Rydberg blockade on a line of 18, at detuning Δ = 1

18 atoms are numbered along a line, and first and second neighbours are blockaded. No such pair may be doubly excited. In units of half the Rabi frequency, H = −Σ σˣᵢ − Δk on the allowed configurations, where k counts excited atoms and Δ = 1. Bound the lowest energy E₀.

Bounds, including those on Hψ/ψ, ⟨k⟩ and the cliques' levels, are rounded outwards (lower ones down, upper ones up). Widths come from the printed bounds.

Keeping the blockade only inside the cliques {1,2,3}, {4,5,6}, {7,8,9}, {10,11,12}, {13,14,15}, {16,17,18} enlarges the space, which can only lower the energy. Each clique is then a superatom whose drive grows as √size, with lowest level −(1 + √(1 + 4×3))/2 > −2.303, so E₀ ≥ −6×2.303 = −13.818.

Off-diagonal elements are ≤ 0, so E₀ ≥ min Hψ/ψ for any ψ > 0 (Barta). The N(k) configurations with k excitations leave at most F(k) atoms free to be excited. Take ψ = 0.77ᵏ. Then Hψ/ψ (last column) is lowest for an excited set that leaves the most free:
k | N | such a set | its free atoms | F | −k/0.77 − k − 0.77F ≥
0 | 1 | {} | {1…18} | 18 | −13.86
1 | 18 | {1} | {4…18} | 15 | −13.85
2 | 120 | {1,4} | {7…18} | 12 | −13.84
3 | 364 | {1,4,7} | {10…18} | 9 | −13.83
4 | 495 | {1,4,7,10} | {13…18} | 6 | −13.82
5 | 252 | {1,4,7,10,13} | {16,17,18} | 3 | −13.81
6 | 28 | {1,4,7,10,13,16} | {} | 0 | −13.8
So this ψ gives E₀ ≥ −13.86. From above, ψ = 0.75ᵏ weights the rows by N×0.5625ᵏ ≈ 1, 10.1, 38.0, 64.8, 49.6, 14.2, 0.887. The unrounded weights give ⟨k⟩ ≥ 3.108, so E₀ ≤ −(1 + 2/0.75)⟨k⟩ ≤ −11.39.

Now let ψ be any function of k. Barta gives E₀ ≥ −13.82 if every ratio r(k) = ψ(k+1)/ψ(k) has F(k)r(k) ≤ 13.82 − k − k/r(k−1). Rounding each down:
  r(0) = 13.82/18 → 0.7677
  r(1) = (13.82 − 1 − 1/0.7677)/15 → 0.7678
  r(2) = (13.82 − 2 − 2/0.7678)/12 → 0.7679
  r(3) = (13.82 − 3 − 3/0.7679)/9 → 0.7681
  r(4) = (13.82 − 4 − 4/0.7681)/6 → 0.7687
  r(5) = (13.82 − 5 − 5/0.7687)/3 → 0.7718
and finally 13.82 − 6 − 6/0.7718 ≈ 0.046 ≥ 0. This is a tridiagonal eigenproblem with squared off-diagonals (k+1)F(k) = 18, 30, 36, 36, 30, 18. Rayleigh's upper bound replaces F(k) by its mean (k+1)N(k+1)/N(k), giving 18, 2²×120/18 ≈ 26.7, 3²×364/120 ≈ 27.3, 4²×495/364 ≈ 21.8, 5²×252/495 ≈ 12.7, 6²×28/252 ≈ 4.00.

Barta's and Rayleigh's bounds, each optimized separately, with parameters counted after symmetry and widths relative to the 5.7622 that driving provably gains below −6:
  ψ(k), from the two tridiagonal eigenvalues (6 parameters): [−13.8167, −11.4338], 41%
  a factor per excited atom (9 parameters): [−13.8167, −11.6387], 38%
  × a function of k (14 parameters): [−13.2678, −11.6575], 28%
  × a factor per free atom (22 parameters, 0.1 s): [−12.1170, −11.7474], 6.4%
  × pair factors at distance 2 in the blockade graph (29 parameters, 0.2 s): [−11.9160, −11.7515], 2.9%
  eigenvector (all 1278 configurations): [−11.7623, −11.7622]

Eigenvectors also give E₀ ≥ −10.9316 at Δ = 0.75 and −12.6729 at 1.25. By concavity in Δ, the ground state's ⟨k⟩ lies between 4(11.7622 − 10.9316) = 3.3224 and 4(12.6729 − 11.7622) = 3.6428.